The hyperfine ground state of a donor with 25 nuclei

A spin 1/2, S₁, has H = Σ A S₁·I (model values, MHz) with 1 × ⁷⁵As (I = 3/2, A = 10), 12 × ²⁹Si (I = 1/2, A = 6) and 12 × ²⁹Si (I = 1/2, A = 4). Bound the lowest energy E₀.

Bounds are rounded outwards (lower ones down, upper ones up), term by term in the sums for δ. Errors come from the printed bounds.

E₀ is at least the sum of the minima of H's parts, and for spins a ≤ b a dot product lies between −a(b+1) and ab. Nucleus by nucleus, E₀ ≥ −10×(1/2)×(3/2 + 1) − 12×6×(1/2)×(1/2 + 1) − 12×4×(1/2)×(1/2 + 1) = −102.5.

Call the groups' total spins S₂ to S₄. A star of bonds has no sign problem, so by Perron–Frobenius the ground state has each at its largest size, K = 3/2 for S₂, 12×1/2 = 6 for S₃ and 12×1/2 = 6 for S₄. Lieb–Mattis gives its total spin, S = |3/2 + 6 + 6 − 1/2| = 13. The collinear state gives E₀ ≤ −(1/2)×(10×3/2 + 6×6 + 4×6) = −37.5, and group by group E₀ ≥ −10×(1/2)×(3/2 + 1) − 6×(1/2)×(6 + 1) − 4×(1/2)×(6 + 1) = −47.5.

Slice the couplings into nested layers, each with one coupling to a sum of spins S(…):
  4 S₁·S₂ ≥ −4×(1/2)×(3/2 + 1) = −5
  2 S₁·S(2,3) ≥ −2×(1/2)×(15/2 + 1) = −8.5
  4 S₁·S(2,3,4) ≥ −4×(1/2)×(27/2 + 1) = −29
So E₀ ≥ −42.5.

For spin 1/2 and A > 0 the ground state has every group up and the central spin down, mixed with single flip-flops. Its energy is −ΣAK/2 − δ, where the secular equation reads δ = Σ A²K/(2ΣAK + 2δ − A). Here 2ΣAK = 150 and A²K = 10²×3/2 = 150, 6²×6 = 216, 4²×6 = 96. The right side falls with δ, so upper and lower bounds alternate, starting from half the largest A:
  δ ≤ 5 gives δ ≥ 150/150 + 216/154 + 96/156 ≥ 1 + 1.402 + 0.615 = 3.017
  δ ≥ 3.017 gives δ ≤ 150/146.034 + 216/150.034 + 96/152.034 ≤ 1.028 + 1.44 + 0.632 = 3.1
  δ ≤ 3.1 gives δ ≥ 150/146.2 + 216/150.2 + 96/152.2 ≥ 1.0259 + 1.438 + 0.6307 = 3.0946
  δ ≥ 3.0946 gives δ ≤ 150/146.1892 + 216/150.1892 + 96/152.1892 ≤ 1.0261 + 1.4382 + 0.6308 = 3.0951
So E₀ ≥ −(150/4 + 3.0951) = −40.5951, and E₀ ≤ −40.5946.

From above, couple spins of sizes a and b to c (a ⊗ b → c), step by step. In a coupled state Sᵢ acts as gᵢS(X) (projection theorem), with g = 1 at first. Joining X to Y adds the energy G times the product S(X)·S(Y), where G = Σ A gᵢgⱼ over the bonds between them:
  Align S(2,3,4) to 27/2: g = 1/9 for spin 3/2 and 4/9 for spin 6.
  S₁ with S(2,3,4), 1/2 ⊗ 27/2 → 13: product (182 − 0.75 − 195.75)/2 = −7.25, G = 10×(1/9) + 6×(4/9) + 4×(4/9) = 50/9, energy −725/18.
So E₀ ≤ −725/18, with S = 13.

Diagonalizing 4 states certifies −40.5951 ≤ E₀ ≤ −40.5950 MHz. Measured from the upper end, and relative to the 3.095 that it gains below the collinear state, the errors are 2000% for nuclei, 223% for groups, 62% for layers, <0.01% for δ's lower bound on E₀ and 10% for the coupled state. At total Sᶻ = 13, ⟨Sᶻ⟩ ≈ −0.460 for S₁, 1.487 for S₂, 5.982 for S₃ and 5.992 for S₄, which add up to it apart from rounding.